Charge transfer with seven strictly correlated electrons on 8 sites of a triangular lattice

A finite lattice model has seven electrons, at most two per site. Along two unit vectors at 60°, the sites are A (0,0), B (1,0), C (4,0), D (3,1), E (4,1), F (3,2), G (4,2), H (4,3):

  A B     C
         D E
          F G
             H

The Coulomb pair energy 100/r is rounded to w = 100, 58, 50, 38, 33, 29, 28, 25, 23, 22, 19, 19, 16 at squared distances r² = 1, 3, 4, 7, 9, 12, 13, 16, 19, 21, 27, 28, 37. A pair on one site has w = 150. For 0 ≤ x ≤ 1 the mean occupations are ρ = A x, B 0.3 + x, C 1.4 − x, D 1.6 − x, E 1.1, F 1.1, G 0.9, H 0.6. A plan is a mixture of configurations (lists of occupied sites) with these means, and V(x) is the least mean repulsion of any plan.

The pair energies are
    A   B   C   D   E   F   G   H
A 150 100  25  28  22  23  19  16
B     150  33  38  28  29  23  19
C         150 100 100  58  50  33
D             150 100 100  58  38
E                 150 100 100  50
F                     150 100  58
G                         150 100
H                             150

Lower bounds. For a potential u on the sites, let c be the least of repulsion minus summed u over the 1016 configurations. Averaging over a plan gives V(x) ≥ c + Σ u_i ρ_i(x), a line of slope u_A + u_B − u_C − u_D. Each u below is optimal at the stated x, and a configuration that attains c is in brackets.
1. At x = 0, u = (0, 44, 407, 462, 494, 426, 360, 172) has c = 1519 − 2611 = −1092 (ACDDEFG) and Σuρ = 2761.4 − 825x, so V ≥ 1669.4 − 825x.
2. At x = 1, u = (10, 87, 85, 148, 208, 184, 158, 0) has c = 1173 − 819 = 354 (ABBCEFG) and Σuρ = 955.3 − 136x, so V ≥ 1309.3 − 136x.
3. Lines 1 and 2 cross at x ≈ 0.52, where u = (0, 37, 208, 316, 342, 317, 255, 81) has c = 1234 − 1475 = −241 (ABCDEFG) and Σuρ = 1810.9 − 487x, so V ≥ 1569.9 − 487x.
4. Lines 1 and 3 cross at x ≈ 0.29, where u = (0, 44, 365, 420, 444, 411, 347, 172) has c = 1519 − 2407 = −888 (ACDDEFG) and Σuρ = 2552.2 − 741x, so V ≥ 1664.2 − 741x.
5. Lines 2 and 3 cross at x ≈ 0.74, where u = (0, 79, 166, 231, 289, 267, 239, 81) has c = 1234 − 1271 = −37 (ABCDEFG) and Σuρ = 1501 − 318x, so V ≥ 1464 − 318x.
6. Lines 1 and 4 cross at x ≈ 0.06, where u = (0, 44, 375, 430, 462, 421, 355, 172) has c = 1519 − 2473 = −954 (ACDDEFG) and Σuρ = 2620.2 − 761x, so V ≥ 1666.2 − 761x.
7. Lines 3 and 4 cross at x ≈ 0.37, where u = (0, 40, 272, 325, 353, 320, 256, 81) has c = 1234 − 1566 = −332 (ABCDEFG) and Σuρ = 1932.1 − 557x, so V ≥ 1600.1 − 557x.
8. Lines 3 and 5 cross at x ≈ 0.63, where u = (0, 37, 166, 266, 292, 302, 242, 81) has c = 1234 − 1305 = −71 (ABCDEFG) and Σuρ = 1588.9 − 395x, so V ≥ 1517.9 − 395x.
9. Lines 4 and 7 cross at x ≈ 0.35, where u = (0, 40, 361, 414, 442, 409, 345, 170) has c = 1466 − 2332 = −866 (ACCDEFG) and Σuρ = 2528.4 − 735x, so V ≥ 1662.4 − 735x.
10. Lines 3 and 7 cross at x ≈ 0.43, where u = (0, 40, 224, 325, 353, 320, 256, 81) has c = 1234 − 1518 = −284 (ABCDEFG) and Σuρ = 1864.9 − 509x, so V ≥ 1580.9 − 509x.
11. Lines 3 and 8 cross at x ≈ 0.57, where u = (0, 37, 176, 284, 310, 312, 250, 81) has c = 1234 − 1369 = −135 (ABCDEFG) and Σuρ = 1669.7 − 423x, so V ≥ 1534.7 − 423x.

Upper bounds. At both ends, and wherever the highest line changes, a plan attains it:
x = 0: 0.5 CDDEFGH + 0.3 BCCDEFG + 0.1 CCDEFFG + 0.1 CDDEEFH costs 0.5·1691 + 0.3·1508 + 0.1·1890 + 0.1·1825 = 1669.4.
Lines 1 and 6, x = 3.2/64 = 0.05: 0.5 CDDEFGH + 0.25 BCCDEFG + 0.1 BCDEEFG + 0.1 CCDEFFH + 0.05 ACDDEFG costs 0.5·1691 + 0.25·1508 + 0.1·1595 + 0.1·1702 + 0.05·1519 = 1628.15.
Lines 6 and 4, x = 2/20 = 0.1: 0.4 CDDEFGH + 0.2 BCCDEFG + 0.1 ACDDEFG + 0.1 BCDEEFH + 0.1 BCDEFFG + 0.1 CCDEFGH costs 0.4·1691 + 0.2·1508 + 0.1·1519 + 0.1·1412 + 0.1·1554 + 0.1·1636 = 1590.1.
Lines 4 and 9, x = 1.8/6 = 0.3: 0.4 BCDEFGH + 0.3 ACDDEFG + 0.1 BCDEEFH + 0.1 BCDEFFG + 0.1 CCDEFGH costs 0.4·1315 + 0.3·1519 + 0.1·1412 + 0.1·1554 + 0.1·1636 = 1441.9.
Lines 9 and 7, x = 62.3/178 = 0.35: 0.5 BCDEFGH + 0.25 ACDDEFG + 0.1 BCDEEFH + 0.05 ACCDEFG + 0.05 ACDEFFG + 0.05 BCDEFFG costs 0.5·1315 + 0.25·1519 + 0.1·1412 + 0.05·1466 + 0.05·1514 + 0.05·1554 = 1405.15.
Lines 7 and 10, x = 19.2/48 = 0.4: 0.5 BCDEFGH + 0.2 ACDDEFG + 0.1 ABCDEFG + 0.1 ACDEFFG + 0.1 BCDEEFH costs 0.5·1315 + 0.2·1519 + 0.1·1234 + 0.1·1514 + 0.1·1412 = 1377.3.
Lines 10 and 3, x = 11/22 = 0.5: 0.5 BCDEFGH + 0.3 ABCDEFG + 0.1 ACDEFFG + 0.1 ADDEEFH costs 0.5·1315 + 0.3·1234 + 0.1·1514 + 0.1·1473 = 1326.4.
Lines 3 and 11, x = 35.2/64 = 0.55: 0.45 BCDEFGH + 0.25 ABCDEFG + 0.1 ABDEEFG + 0.1 ACDEFFH + 0.05 ABDDEFG + 0.05 ACDEFGH costs 0.45·1315 + 0.25·1234 + 0.1·1368 + 0.1·1340 + 0.05·1342 + 0.05·1278 = 1302.05.
Lines 11 and 8, x = 16.8/28 = 0.6: 0.4 BCDEFGH + 0.3 ABCDEFG + 0.1 ABDEEFH + 0.1 ABDEFFG + 0.1 ACDEFGH costs 0.4·1315 + 0.3·1234 + 0.1·1199 + 0.1·1370 + 0.1·1278 = 1280.9.
Lines 8 and 5, x = 53.9/77 = 0.7: 0.3 ABCDEFG + 0.3 BCDEFGH + 0.2 ABDEFGH + 0.1 ABCEFFG + 0.1 ABDEEFH costs 0.3·1234 + 0.3·1315 + 0.2·1149 + 0.1·1270 + 0.1·1199 = 1241.4.
Lines 5 and 2, x = 154.7/182 = 0.85: 0.35 ABDEFGH + 0.3 ABCDEFG + 0.15 BBCEFGH + 0.1 ABCEFFG + 0.1 ABDEEFH costs 0.35·1149 + 0.3·1234 + 0.15·1163 + 0.1·1270 + 0.1·1199 = 1193.7.
x = 1: 0.5 ABDEFGH + 0.3 ABBCEFG + 0.1 ABCEFFG + 0.1 ABDEEFH costs 0.5·1149 + 0.3·1173 + 0.1·1270 + 0.1·1199 = 1173.3.
Mixing neighbouring plans attains it in between, so V is exact throughout. Its greatest sag below its end-to-end chord is 94.95, and relative to that the largest gap was 81% with 2 lines, 21% with 3 or 4, 6.0% with 5 to 7, 1.6% with 8 or 9 and 1.0% with 10.

At a kink two potentials are optimal, so their difference stops a combination of counts n from fluctuating:
x | slope | in every optimal plan
0.05 | −825 → −761 | 32n(ABH) + 27n(FG) = 86
0.1 | −761 → −741 | 5n(ABH) + n(G) − 4n(E) = 2, and also n(ABGH) = 2
0.3 | −741 → −735 | n(A) − n(BC) − 2n(D) = −4, and also n(ABC) = 2
0.35 | −735 → −557 | n(AB) = 1
0.4 | −557 → −509 | n(C) = 1
0.5 | −509 → −487 | 3n(AH) + 2n(G) − 6n(D) − 8n(E) − 13n(C) = −22, and also n(CD) = 2
0.55 | −487 → −423 | 32n(ABH) + 27n(FG) = 118
0.6 | −423 → −395 | 9n(DE) + 5n(CF) + 4n(G) = 32, and also n(D) = 1
0.7 | −395 → −318 | 42n(B) − 3n(EG) − 35n(DF) = −34, and also n(B) = 1
0.85 | −318 → −136 | 91n(A) + 89n(B) − 2n(DF) = 176, and also n(AB) = 2
For any bias b between −318 and −136, V(x) − bx is least at x = 0.85.